Which excitation classes a density-matrix bound needs: silole (C₄H₆Si), (10e, 10o)

The model geometry is C2v, with these bond lengths in Å: C1–C2, C3–C4 1.34; C1–C4 1.46; Si–C2, Si–C3 1.89; C1–H1, C4–H6 1.08; C2–H2, C3–H5 1.08; Si–H3, Si–H4 1.46. Angles: C3–Si–C2 89°, H3–Si–C2 113°, H2–C2–Si 128°, H1–C1–C2 124°. Dihedrals: C3–Si–C2–C1 0°, H3–Si–C2–C1 about 115°, H2–C2–Si–C3 180°, H1–C1–C2–Si 180°. H is the Coulomb Hamiltonian of 10 electrons in the 10 natural orbitals of a ¹A₁ CASSCF/cc-pVDZ solution, with 17 inner orbitals (9 a₁, 1 b₁, 7 b₂) kept full. This finite model is defined by its integrals in double precision, and its lower bounds say nothing about the continuum.

Orbitals (C2v labels; main atomic weights):
1 (a₁): σ(Si–H); H3/H4 1s 48%, Si 3p 21%, Si 3s 20%
2 (a₁): σ(C1–C4); C1/C4 2p 68%, C1/C4 2s 22%
3 (b₁): σ(Si–H); H3/H4 1s 57%, Si 3p 41%
4 (b₁): π(C–C); C1/C4 2p 63%, C2/C3 2p 34%
5 (a₂): π(C1–C2, C3–C4); C2/C3 2p 65%, C1/C4 2p 34%
6 (b₁): π*(C1–C2, C3–C4); C2/C3 2p 60%, C1/C4 2p 37%
7 (a₂): π*(C–C); C1/C4 2p 66%, C2/C3 2p 34%
8 (a₁): σ*(Si–H); H3/H4 1s 45%, Si 3s 32%
9 (b₂): σ*(C1–C4); C1/C4 2p 59%, C1/C4 2s 37%
10 (b₁): σ*(Si–H); Si 3p 50%, H3/H4 1s 36%, non-valence 10%

The determinant Φ with occupations |2222200000⟩ lies at −443.8612 hartree. E is H's lowest singlet eigenvalue, in millihartree (mEh) from there, and −E will be called the correlation energy. If operators are sorted by whether each index is filled or empty in Φ, which classes tighten the lower bound?

Energy bounds are rounded outwards (lower ones down, upper ones up). The gaps and percentages that follow come from the printed numbers.

⟨H⟩ is linear in the one- and two-electron density matrices (the moments), so its minimum under conditions that every state obeys is a lower bound, here certified in interval arithmetic. The minimizing moments are called the optimum. With annihilators a, occupations n = a†a and their total N, ⟨B†B⟩ ≥ 0 for any linear combination B of monomials aa (D), a†a† (Q) or a†a (G). For aaa (T1) or a†aa (T2), the three-electron terms cancel in ⟨B†B + BB†⟩ ≥ 0. The moments are spin-invariant, and obey the sum rules ⟨X(N − 10)⟩ = ⟨XS_z⟩ = 0 for X = 1 or a†a.

Full CI (4,960 ¹A₁ functions) gives a state Ψ with the leading weights |2222200000⟩ 0.886, |2221111000⟩ 0.034, |2222020000⟩ 0.032, |2220220000⟩ 0.0071, |1212200101⟩ 0.0056, |2222002000⟩ 0.0051 and occupations 1.984, 1.982, 1.980, 1.933, 1.884, 0.121, 0.062, 0.022, 0.017, 0.013. Ψ proves E ≤ −103.084 and is numerically exact, so a lower bound's gap to that is its own slack. DQG gives E ≥ −112.80 in 0.7 s, a gap of 9.716 mEh, or 9.4% of the correlation energy.

Write o for an annihilator on the filled orbitals 1, 2, 3, 4 and 5, and v for one on the empty 6, 7, 8, 9 and 10. The column Φ has ⟨B†B⟩, or ⟨B†B + BB†⟩, in Φ for a monomial B on distinct spin orbitals. Moments are uncertified. Barring one class of monomials from the B of DQG gives:
class | monomials | Φ | E ≥ without it | factor on the gap
oo (D) | C(10,2) = 45 | 1 | −115.33 | ×1.26
ov (D) | 10×10 = 100 | 0 | −114.99 | ×1.23
vv (D) | C(10,2) = 45 | 0 | −115.49 | ×1.28
o†o† (Q) | C(10,2) = 45 | 0 | −115.52 | ×1.28
o†v† (Q) | 10×10 = 100 | 0 | −113.34 | ×1.06
v†v† (Q) | C(10,2) = 45 | 1 | −115.41 | ×1.27
o†o (G) | 10×10 = 100 | 0 | −594 | ×50.5
o†v (G) | 10×10 = 100 | 0 | −286.9 | ×18.9
v†o (G) | 10×10 = 100 | 1 | −236.7 | ×13.8
v†v (G) | 10×10 = 100 | 0 | −676 | ×59.0

Without vv, the optimum violates D, for example on orbitals 5 [π(C1–C2, C3–C4)], 6 [π*(C1–C2, C3–C4)] and 9 [σ*(C1–C4)]. Take B₁ = a₅↓a₅↑, B₂ = a₆↓a₆↑ and B₃ = a₉↓a₉↑.
rounded mean of | Ψ | optimum
B₁†B₁ = n₅↑n₅↓ | 0.924 | 0.922
B₂†B₂ = n₆↑n₆↓ | 0.042 | 0.049
B₃†B₃ = n₉↑n₉↓ | 0.006 | 0.008
B₁†B₂ = a†₅↑a†₅↓a₆↓a₆↑ | −0.175 | −0.186
B₁†B₃ = a†₅↑a†₅↓a₉↓a₉↑ | −0.002 | −0.017
B₂†B₃ = a†₆↑a†₆↓a₉↓a₉↑ | 0.002 | −0.017
For B = B₁ + 4B₂ + 4B₃, the last column gives ⟨B†B⟩ = 0.922 + 16×0.049 + 16×0.008 − 8×0.186 − 8×0.017 − 32×0.017 = −0.334, against 0.340 in Ψ.

Without o†o†, the optimum violates Q, for example on orbitals 2 [σ(C1–C4)], 5 [π(C1–C2, C3–C4)] and 6 [π*(C1–C2, C3–C4)]. Take B₁ = a†₆↑a†₆↓, B₂ = a†₅↑a†₅↓ and B₃ = a†₂↑a†₂↓.
rounded mean of | Ψ | optimum
B₁†B₁ = (1−n₆↑)(1−n₆↓) = 1 − n₆↑ − n₆↓ + n₆↑n₆↓ | 0.920 | 0.915
B₂†B₂ = (1−n₅↑)(1−n₅↓) = 1 − n₅↑ − n₅↓ + n₅↑n₅↓ | 0.039 | 0.043
B₃†B₃ = (1−n₂↑)(1−n₂↓) = 1 − n₂↑ − n₂↓ + n₂↑n₂↓ | 0.005 | 0.006
B₁†B₂ = a₆↓a₆↑a†₅↑a†₅↓ = a†₅↑a†₅↓a₆↓a₆↑ | −0.175 | −0.179
B₁†B₃ = a₆↓a₆↑a†₂↑a†₂↓ = a†₂↑a†₂↓a₆↓a₆↑ | −0.014 | −0.083
B₂†B₃ = a₅↓a₅↑a†₂↑a†₂↓ = a†₂↑a†₂↓a₅↓a₅↑ | 0.003 | −0.010
For B = B₁ + 2B₂ + 3B₃, the last column gives ⟨B†B⟩ = 0.915 + 4×0.043 + 9×0.006 − 4×0.179 − 6×0.083 − 12×0.010 = −0.193, against 0.373 in Ψ.

Without v†v, the optimum violates G, for example on orbitals 5 [π(C1–C2, C3–C4)], 8 [σ*(Si–H)], 9 [σ*(C1–C4)] and 10 [σ*(Si–H)]. Take B₁ = a†₁₀↑a₅↓ and B₂ = a†₈↑a₉↓.
rounded mean of | Ψ | optimum
B₁†B₁ = n₅↓(1−n₁₀↑) = n₅↓ − n₅↓n₁₀↑ | 0.936 | 0.229
B₂†B₂ = (1−n₈↑)n₉↓ = n₉↓ − n₈↑n₉↓ | 0.008 | −0.049
B₁†B₂ = a†₅↓a₁₀↑a†₈↑a₉↓ = −a†₅↓a†₈↑a₁₀↑a₉↓ | 0.000 | −0.627
The last column's −0.049 for B₂ is already impossible, and the cross term makes it worse. For B = B₁ + B₂, ⟨B†B⟩ = 0.229 − 0.049 − 2×0.627 = −1.074, against 0.944 in Ψ.

Now add one three-index class to DQG. An eigenvalue is the least value of a condition's mean square over B with coefficients of norm 1, here at the DQG optimum (– if above −10⁻⁵).
class | monomials | Φ | eigenvalue | E ≥ | gap closed
ooo (T1) | C(10,3) = 120 | 1 | – | −112.80 | 0%
oov (T1) | C(10,2)×10 = 450 | 0 | −0.0053 | −109.97 | 29%
ovv (T1) | 10×C(10,2) = 450 | 0 | −0.0057 | −110.32 | 26%
vvv (T1) | C(10,3) = 120 | 1 | – | −112.80 | 0%
o†oo (T2) | 10×C(10,2) = 450 | 0 | −0.0030 | −112.64 | 1.6%
o†ov (T2) | 10×10×10 = 1000 | 0 | −0.0076 | −110.36 | 25%
o†vv (T2) | 10×C(10,2) = 450 | 1 | – | −112.80 | 0%
v†oo (T2) | 10×C(10,2) = 450 | 1 | – | −112.80 | 0%
v†ov (T2) | 10×10×10 = 1000 | 0 | −0.0074 | −110.31 | 26%
v†vv (T2) | 10×C(10,2) = 450 | 0 | −0.0024 | −112.57 | 2.4%

Within oov, the DQG optimum violates T1, for example on orbitals 1 [σ(Si–H)], 4 [π(C–C)], 5 [π(C1–C2, C3–C4)], 6 [π*(C1–C2, C3–C4)] and 7 [π*(C–C)]. Take B₁ = a₆↓a₄↑a₁↑ and B₂ = a₇↓a₅↑a₁↑ (braces are anticommutators).
rounded mean of | Ψ | DQG
{B₁†, B₁} = n₁↑n₄↑n₆↓ + (1−n₁↑)(1−n₄↑)(1−n₆↓) = 1 − n₁↑ − n₄↑ − n₆↓ + n₁↑n₄↑ + n₁↑n₆↓ + n₄↑n₆↓ | 0.0458 | 0.0523
{B₂†, B₂} = n₁↑n₅↑n₇↓ + (1−n₁↑)(1−n₅↑)(1−n₇↓) | 0.0188 | 0.0110
{B₁†, B₂} = [n₁↑ + (1−n₁↑)]a†₄↑a†₆↓a₇↓a₅↑ = a†₄↑a†₆↓a₇↓a₅↑ | −0.0265 | −0.0268
In the last column the cross term's size exceeds the Cauchy–Schwarz limit √(0.0523×0.0110) = 0.0240. For B = B₁ + 2B₂, ⟨B†B + BB†⟩ = 0.0523 + 4×0.0110 − 4×0.0268 = −0.0109, against 0.0150 in Ψ. Alone, this 2×2 block gives E ≥ −112.78, closing 0.2% of the gap.

Two classes in the same B also bring their cross terms. The best six of the 21 pairs within T1 or T2:
pair | their separate shares | E ≥ | gap closed
oov with ovv | 29% and 26% | −107.09 | 59%
o†oo with v†ov | 1.6% and 26% | −107.68 | 53%
o†ov with v†ov | 25% and 26% | −107.81 | 51%
o†ov with v†vv | 25% and 2.4% | −107.89 | 51%
o†vv with v†ov | 0% and 26% | −108.77 | 41%
ooo with ovv | 0% and 26% | −108.81 | 41%

Across oov and ovv, the DQG optimum violates T1, for example on orbitals 2 [σ(C1–C4)], 4 [π(C–C)], 5 [π(C1–C2, C3–C4)], 6 [π*(C1–C2, C3–C4)], 7 [π*(C–C)] and 9 [σ*(C1–C4)]. Take B₁ = a₆↑a₅↓a₅↑, B₂ = a₇↑a₅↑a₄↓ and B₃ = a₉↑a₇↑a₂↓, with {B₁†, B₃} = 0.
rounded mean of | Ψ | DQG
{B₁†, B₁} = n₅↑n₅↓n₆↑ + (1−n₅↑)(1−n₅↓)(1−n₆↑) = 1 − n₅↑ − n₅↓ − n₆↑ + n₅↑n₅↓ + n₅↑n₆↑ + n₅↓n₆↑ | 0.01351 | 0.01231
{B₂†, B₂} = n₄↓n₅↑n₇↑ + (1−n₄↓)(1−n₅↑)(1−n₇↑) | 0.01294 | 0.00538
{B₃†, B₃} = n₂↓n₇↑n₉↑ + (1−n₂↓)(1−n₇↑)(1−n₉↑) | 0.00193 | 0.00010
{B₁†, B₂} = −[n₅↑ + (1−n₅↑)]a†₅↓a†₆↑a₇↑a₄↓ = −a†₅↓a†₆↑a₇↑a₄↓ | 0.01174 | 0.00771
{B₂†, B₃} = −[n₇↑ + (1−n₇↑)]a†₄↓a†₅↑a₉↑a₂↓ = −a†₄↓a†₅↑a₉↑a₂↓ | 0.00002 | 0.00056
For B = B₁ − 2B₂ + 3B₃, the last column gives ⟨B†B + BB†⟩ = 0.01231 + 4×0.00538 + 9×0.00010 − 4×0.00771 − 12×0.00056 = −0.00283, against 0.03544 in Ψ. Alone, this 3×3 block gains next to nothing.

Across o†oo and v†ov, the DQG optimum violates T2, for example on orbitals 4 [π(C–C)], 5 [π(C1–C2, C3–C4)], 6 [π*(C1–C2, C3–C4)] and 7 [π*(C–C)]. Take B₁ = a†₆↓a₇↑a₄↑ and B₂ = a†₄↓a₅↑a₄↑.
rounded mean of | Ψ | DQG
{B₁†, B₁} = n₄↑(1−n₆↓)n₇↑ + (1−n₄↑)n₆↓(1−n₇↑) = n₆↓ − n₄↑n₆↓ + n₄↑n₇↑ − n₆↓n₇↑ | 0.0129 | 0.0088
{B₂†, B₂} = n₄↑(1−n₄↓)n₅↑ + (1−n₄↑)n₄↓(1−n₅↑) | 0.0041 | 0.0021
{B₁†, B₂} = [n₄↑ + (1−n₄↑)]a†₄↓a†₇↑a₆↓a₅↑ = a†₄↓a†₇↑a₆↓a₅↑ | −0.0048 | −0.0075
In the last column the cross term's size exceeds the Cauchy–Schwarz limit √(0.0088×0.0021) = 0.0043. For B = B₁ + B₂, ⟨B†B + BB†⟩ = 0.0088 + 0.0021 − 2×0.0075 = −0.0041, against 0.0074 in Ψ. Alone, this 2×2 block gives E ≥ −112.73, closing 0.7% of the gap.

From the best pair, classes are added according to the eigenvalue that they expose at the last optimum.
added | eigenvalue | spin-adapted operators | E ≥ | gap over −E | DQG gap closed | seconds
oov, ovv | −0.0072 | 350 | −107.09 | 3.9% | 59% | 1.5
ooo | −0.0032 | 400 | −105.93 | 2.8% | 71% | 1
vvv | −0.00076 | 450 | −105.53 | 2.4% | 75% | 1.6
o†vv, v†ov | −0.0028 | 1000 | −105.21 | 2.1% | 78% | 2.8
o†oo | −0.0011 | 1175 | −104.547 | 1.4% | 85% | 3.8
o†ov | −0.00050 | 1550 | −104.220 | 1.1% | 88% | 6.9
v†vv | −0.00026 | 1725 | −103.788 | 0.68% | 93% | 8.1
v†oo | −0.00017 | 1900 | −103.319 | 0.23% | 98% | 13

With 18% of the operators, oov and ovv bring 60% of what all of T1 and T2 bring.